15 + 10 + 1 unequal charges on the sphere S³ with the Gaussian core exp(−3r²)

26 classical particles lie on the unit sphere in ℝ⁴: 15 of kind A with charge q = 1, 10 of kind B with charge q = 4 and 1 of kind C with charge q = 6. A pair at chord distance r has the energy qq′ times exp(−3r²). Enclose the lowest total energy E₀.

Bounds are rounded outwards (lower ones down, upper ones up). Unless stated otherwise, gaps come from the printed bounds, and shares of the gap are rounded so that they add up.

With t = x·y = 1 − r²/2, two unit charges have f(t) = exp(6t − 6). The zonal polynomials of S³ are P₁ = t, P₂ = (4t² − 1)/3, P₃ = 2t³ − t, P₄ = (16t⁴ − 12t² + 1)/5, … By the addition theorem, Σ_ij z_i z_j P_k(t_ij) ≥ 0 for any weights z.

First take z = q. Then any h = Σ c_k P_k ≤ f with c₁, c₂, … ≥ 0 gives E₀ ≥ [3721c₀ − 211h(1)]/2, as Σq = 61 and Σq² = 211. That is the Delsarte–Yudin problem for M = 3721/211 ≈ 17.635 equal particles. If their low multipoles vanished, a particle's partners would have Σ t^j = M⟨t^j⟩ − 1, with the uniform average ⟨t^j⟩, that is −1, 3.4088, −1, 1.2044, −1, … The best h of degree m touches f at the nodes t of their Gauss or Radau rule, with weights w, and proves 105.5 Σ w f. The table uses the unrounded t and w.
m | t (w) | f(t) | lower bound
1 | −0.060 (16.64) | 0.001728 | 3.0
2 | −1 (3.09), 0.154 (13.55) | 6.144×10⁻⁶, 0.006247 | 8.9
3 | −0.571 (7.24), 0.334 (9.39) | 8.051×10⁻⁵, 0.01836 | 18.26
4 | −1 (0.74), −0.451 (7.48), 0.369 (8.42) | 6.144×10⁻⁶, 0.0001654, 0.02274 | 20.33

A single h touches f at the same t for all pairs, whatever their charges. Instead give pairs of the kinds a and b their own h_ab = c_ab + Σ G_k[a, b] P_k ≤ f. If the matrices G_k are positive semidefinite, each multipole term T_k = ½ Σ_ij q_i q_j G_k[a_i, a_j] P_k(t_ij) is nonnegative, and E is a constant plus Σ_pairs qq′(f − h_ab) + Σ T_k. A certificate of degree 3, checked in interval arithmetic, is
h_AA = 0.02479 + 0.1055 P₁ + 0.1167 P₂ + 0.1118 P₃
h_AB = 0.02311 + 0.0763 P₁ + 0.0828 P₂ + 0.0602 P₃
h_AC = 0.02107 + 0.0647 P₁ + 0.0682 P₂ + 0.0451 P₃
h_BB = 0.019 + 0.0552 P₁ + 0.0588 P₂ + 0.0327 P₃
h_BC = 0.01684 + 0.0468 P₁ + 0.0484 P₂ + 0.0245 P₃
The lone C has no pair of its own, and G_k[C, C] = 0.0397, 0.0399, 0.0184. The G_k pass an exact positivity test, with determinants 3.5×10⁻¹¹, 2.5×10⁻¹⁰, 1.4×10⁻⁹. The constant is qq′c_ab for each pair, less ½q² Σ_k G_k[a, a] for each particle:
E₀ ≥ 105 × 0.02479 + 600 × 0.02311 + 90 × 0.02107 + 720 × 0.019 + 240 × 0.01684 − 7.5 × 0.334 − 80 × 0.1467 − 18 × 0.098 = 20.08185.

Semidefinite programs give the best certificates. The middle columns are the dual optimum's nearest shell with at least 0.05 partners, as t (partners), and are uncertified.
degree | A around A | A around B | A around C | B around B | B around C | lower bound | seconds
1 | 0.014 (14) | −0.032 (15) | −0.056 (15) | −0.079 (9) | −0.102 (10) | 3.1 | 0.1
2 | 0.268 (12.01) | 0.196 (11.9) | 0.16 (10.42) | 0.125 (7.38) | 0.089 (8.9) | 9.3 | 0.1
3 | 0.52 (9.26) | 0.396 (6.84) | 0.335 (7.55) | 0.289 (5.75) | 0.234 (6.5) | 20.12 | 0.2
4 | 0.622 (7.86) | 0.443 (5.13) | 0.352 (7.72) | 0.319 (5.62) | 0.25 (5.94) | 23.60 | 0.2
6 | 0.684 (5.75) | 0.462 (5.01) | 0.408 (2.46) | 0.325 (5.22) | 0.278 (7.59) | 24.935 | 0.4
10 | 0.689 (6.04) | 0.459 (4.13) | 0.39 (2.84) | 0.337 (5.47) | 0.283 (7.4) | 25.116 | 0.5
18 | 0.688 (6.06) | 0.459 (4.12) | 0.39 (2.91) | 0.337 (5.47) | 0.283 (7.36) | 25.116 | 1.1

The best of 800 numerical descents has its nearest pairs in these ranges (up to four in a row).
pairs | t (partners) | energy of all such pairs
A around A | 0.78 to 0.63 (3.47), 0.49 to 0.48 (0.4), 0.41 to 0.21 (3.47), 0.1 to −0.03 (1.33) | 5.5859
A around B | 0.58 to 0.34 (5), 0.1 (0.3), 0.01 to −0.64 (8.5), −0.87 to −0.97 (1.2) | 9.8422
A around C | 0.47 to 0.43 (7), 0.25 (1), 0.14 (2), −0.25 to −0.31 (3) | 1.6782
B around B | 0.36 to 0.25 (5.4), −0.32 to −0.4 (1.2), −0.5 (0.4), −0.6 to −0.66 (1.8) | 7.4463
B around C | 0.25 to 0.22 (4), 0.16 (1), −0.55 to −0.56 (5) | 1.1518
So 25.116 ≤ E₀ ≤ 25.705. Relative to the upper bound, the gap is 21% with a single h of degree 4, and with matrices 88% at degree 1, 64% at 2, 22% at 3, 8.2% at 4, 3.0% at 6, 2.3% at 10 and 2.3% at 18.

From unrounded values, the last gap comes from f − h on AB pairs (30%), f − h on BB pairs (14%), T₃ (9%), f − h on AA pairs (8%) and other terms, each no larger (39% in all). In the degree-18 certificate, the top eigenvectors of G₁, G₂, …, times the charges, weight a C 3.45, 3.04, 2.26, 1.18, −0.09, −1.14, −1.9 times as much as an A, against the charge ratio 6.